Bound states of a waveguide junction with three leads

· · · ↑
· · A B
← C D ·
· E F →

The lettered columns are 3, 5 and 3 wide, and the rows, from the top, 4, 3 and 5 high. Each arrow continues its row or column to infinity. With hard walls, bound the eigenvalues λₙ of −∇² below the continuum.

Bounds are rounded outwards (lower ones down, upper ones up). Gaps and binding energies come from the printed numbers.

The leads are 3 and 5 wide, so the continuum's edge is π²/25 = 0.3947842. Cutting off the leads and separating these pieces, with Neumann conditions on all sides that aren't entirely wall, can only lower any level that lies below the edge:

piece | size | hard on | levels/π²
ADF | 5×12 | bottom, top | 0 + (1/12)² = 1/144; 0 + (1/6)² = 1/36; too high: (1/5)² + (1/12)² = 169/3600
B | 3×4 | right, bottom | too high: (1/6)² + (1/8)² = 25/576
CE | 3×8 | bottom, top | 0 + (1/8)² = 1/64; too high: 0 + (1/4)² = 1/16

With three values below 1/25, at most three levels lie there. Hard walls around CDEF (8×8, with 1/32) prove at least one.

Cut each lead off. A hard wall at the cut raises the levels. A Robin wall with the coefficient κ = √(t − ε), where t is that lead's threshold, can only lower any level that lies below the energy ε. With ε at the edge, finite elements (Lehmann–Goerisch from below, Ritz from above) bracket the count:

lead kept, in widths | Robin levels ≥ | hard levels ≤ | count | time
0 | 0.2221, 0.4651 | 0.2738, 0.4967 | 1 | 0.3 s
1/2 | 0.2428, 0.4441 | 0.2490, 0.4816 | 1 | 0.5 s
3/2 | 0.2456, 0.4145 | 0.2459, 0.4566 | 1 | 0.5 s

Putting ε at the level gives the lower bound below, and trial tails that decay at the rate κ give the upper one. Binding is the edge minus the upper bound.

n | widest lead's κ | lower | upper | binding/edge | gap/binding
1 | 0.386 | 0.245753 | 0.245756 | 37.7% | 0.0020%

So exactly one level lies below the edge. The maps give the trial probabilities in percent (uncertified).

n = 1, with 3% in the leads:
 ·  4 <1
 6 26  ·
12 49  ·